Casimir inequalities for a spin-1 Heisenberg strip with four sites, one square and two pentagons per cell

Each cell n ∈ ℤ has spins aₙ, bₙ, cₙ and dₙ of length 1 (ħ = 1), and

H = Σₙ [aₙ·bₙ + aₙ·cₙ + aₙ·dₙ + cₙ·bₙ₊₁ + dₙ·bₙ₊₁ + 2 bₙ·aₙ₊₁].

Bound the ground-state energy per cell, e, in exact rationals by adding angular momenta.

Bounds are rounded outwards (lower ones down, upper ones up), but a fraction's decimal after ≈ is rounded to the nearest. The gap and percentages come from the printed bounds, and the one after “at most” is rounded up.

Averaged over n, let x = ⟨aₙ·bₙ⟩, y = ⟨aₙ·cₙ + aₙ·dₙ + cₙ·bₙ₊₁ + dₙ·bₙ₊₁⟩/4 and z = ⟨bₙ·aₙ₊₁⟩, so that e = x + 4y + 2z. A block here is two groups of spins, with one coupling inside each and one between them. The pairs in a group of total length A add up to [A(A + 1) − Σs(s + 1)]/2, and groups of lengths A ≥ B have a scalar product in [−B(A + 1), AB]. A block's lowest level, averaged over its images under the lattice's symmetries, is a linear inequality on the means, and a linear program combines these.

Single bonds give x ≥ −2, y ≥ −2 and z ≥ −2, so e ≥ −2 − 8 − 4 = −14.

Blocks of three spins:
- b₁·(a₁ + a₂) ≥ −1×(2 + 1), so x + z ≥ −3 (the last optimum had −4).
- a₁·(c₁ + d₁) ≥ −1×(2 + 1), so y ≥ −3/2 (was −2).
- a₂·(b₁ + c₂) ≥ −1×(2 + 1), so y + z ≥ −3 (was −4).
Then e = (x + z) + 3y + (y + z) ≥ −3 − 9/2 − 3 = −21/2 = −10.5. An optimal point is x = −3/2, y = −3/2, z = −3/2.

Blocks of four spins:
- a₁·(b₁ + c₁ + d₁) ≥ −1×(3 + 1), so x + 2y ≥ −4 (was −9/2).
- a₂·(b₁ + b₂ + c₂) ≥ −1×(3 + 1), so x + y + z ≥ −4 (was −9/2).
- a₂·(b₁ + c₂ + d₂) ≥ −1×(3 + 1), so 2y + z ≥ −4 (was −9/2).
Then e = (1/3)(x + 2y) + (2/3)(x + y + z) + (4/3)(2y + z) ≥ −4/3 − 8/3 − 16/3 = −28/3 ≈ −9.3333. An optimal point is x = −4/3, y = −4/3, z = −4/3.

Blocks of five spins:
- a₂·(b₁ + b₂ + c₂ + d₂) ≥ −1×(4 + 1), so x + 2y + z ≥ −5 (was −16/3).
Then e = (x + 2y + z) + (2y + z) ≥ −5 − 4 = −9. An optimal point is x = −1, y = −1, z = −2. Such blocks of six gain nothing in x, y and z alone.

Bring in the uncoupled p = ⟨bₙ·cₙ + bₙ·dₙ + cₙ·aₙ₊₁ + dₙ·aₙ₊₁⟩/4, q = ⟨cₙ·dₙ⟩, r = ⟨aₙ·aₙ₊₁ + bₙ·bₙ₊₁⟩/2 and t = ⟨bₙ·cₙ₊₁ + bₙ·dₙ₊₁ + cₙ·aₙ₊₂ + dₙ·aₙ₊₂⟩/4, which must cancel in the end:
- With b₁ + b₂ + c₂ + d₂ of length 0, 1, 2, 3 or 4, 4 a₂·(b₁ + b₂ + c₂ + d₂) + b₁·b₂ + b₁·c₂ + b₁·d₂ + b₂·c₂ + b₂·d₂ + c₂·d₂ is at least −4, −11, −13, −14 or −14, so 4x + 8y + 4z + 2p + q + r + 2t ≥ −14.
- With a₁ + c₁ of length 0, 1 or 2, −a₂·(a₁ + c₁) + a₁·c₁ is at least 0 − 2 = −2, −1 − 1 = −2 or −2 + 1 = −1, so y − p − r ≥ −2.
- With b₁ + a₂ of length 0, 1 or 2, −c₁·(b₁ + a₂) + b₁·a₂ is at least 0 − 2 = −2, −1 − 1 = −2 or −2 + 1 = −1, so z − 2p ≥ −2.
- c₁·d₁ ≤ 1×1, so q ≤ 1.
- b₁·c₂ ≤ 1×1, so t ≤ 1.
Then e = (1/4)(4x + 8y + 4z + 2p + q + r + 2t) + (7/8)(2y + z) + (1/4)(y − p − r) + (1/8)(z − 2p) − (1/4)q − (1/2)t ≥ −7/2 − 7/2 − 1/2 − 1/4 − 1/4 − 1/2 = −17/2 = −8.5. An optimal point is x = −1/2, y = −17/12, z = −7/6, p = 5/12, q = 1, r = 1/6, t = 1.

All two-group blocks of up to six among seven consecutive spins (ordered a₁, b₁, c₁, d₁, a₂, …), with 11 unknowns, give e ≥ −229/27 ≈ −8.4815 from 7 inequalities, a separate certificate that is not printed. The uncoupled p, q, r and t were picked with hindsight, by trying subsets of the means in this program's certificate.

From above, take products of blocks in which two groups at full length are coupled to their least total spin. The projection theorem gives the moments, and a bond between blocks has their product. Periods of 1 and 2 cells were searched.
- Single spins, repeated every cell: point a₁, c₁, d₁ up and b₁ down. Then x = −1, y = (2×1 − 2×1)/4 = 0 and z = −1, so e ≤ −3.
- Pairs, repeated every cell: couple b₁ with a₂ to a singlet, so that ⟨b₁·a₂⟩ = −2; point c₁, d₁ up. Then x = 0, y = 0 and z = −2, so e ≤ −4.
- Up to five spins, repeated every cell: couple a₁ + b₂ (spin 2) with c₁ + d₁ (spin 2) to a singlet, so that, for example, ⟨a₁·c₁⟩ = −3/2. Then x = 0, y = −3/2 and z = 0, so e ≤ −6.

Numerically, locally translation-invariant density matrices on 7 spins certify e ≥ −8.630 (0.4 s for the best cluster tried), and a matrix-product state of bond dimension 32 certifies e ≤ −7.771 (3 s). The gap between the rational bounds −229/27 (from all two-group blocks) and −6 is 2.48, about 32% of |e| ≈ 7.771. By the numerical bounds, the rational lower bound's own error is at most 29% of that gap.

The matrix-product state has x = −0.290, y = −1.224, z = −1.293, p = 0.109, q = 0.997, r = 0.051 and t = 0.837 (uncertified). Its excess over −17/2, which includes its own error, is the sum of each inequality's slack times its multiplier:

inequality | slack | multiplier | product
4x + 8y + 4z + 2p + q + r + 2t ≥ −14 | 0.816 | 1/4 | 0.204
2y + z ≥ −4 | 0.259 | 7/8 | 0.227
y − p − r ≥ −2 | 0.616 | 1/4 | 0.154
z − 2p ≥ −2 | 0.489 | 1/8 | 0.061
q ≤ 1 | 0.003 | 1/4 | 0.001
t ≤ 1 | 0.163 | 1/2 | 0.082

These products, from the rounded means, add up to 0.729.

With coupling J on the z bonds, e = x + 4y + Jz. Leaving out the uncoupled pairs, the inequalities above give:

J | optimal x, y, z | e ≥
0 to 2 | −1, −3/2, −1 | −7 − J
2 to 4 | −1, −1, −2 | −5 − 2J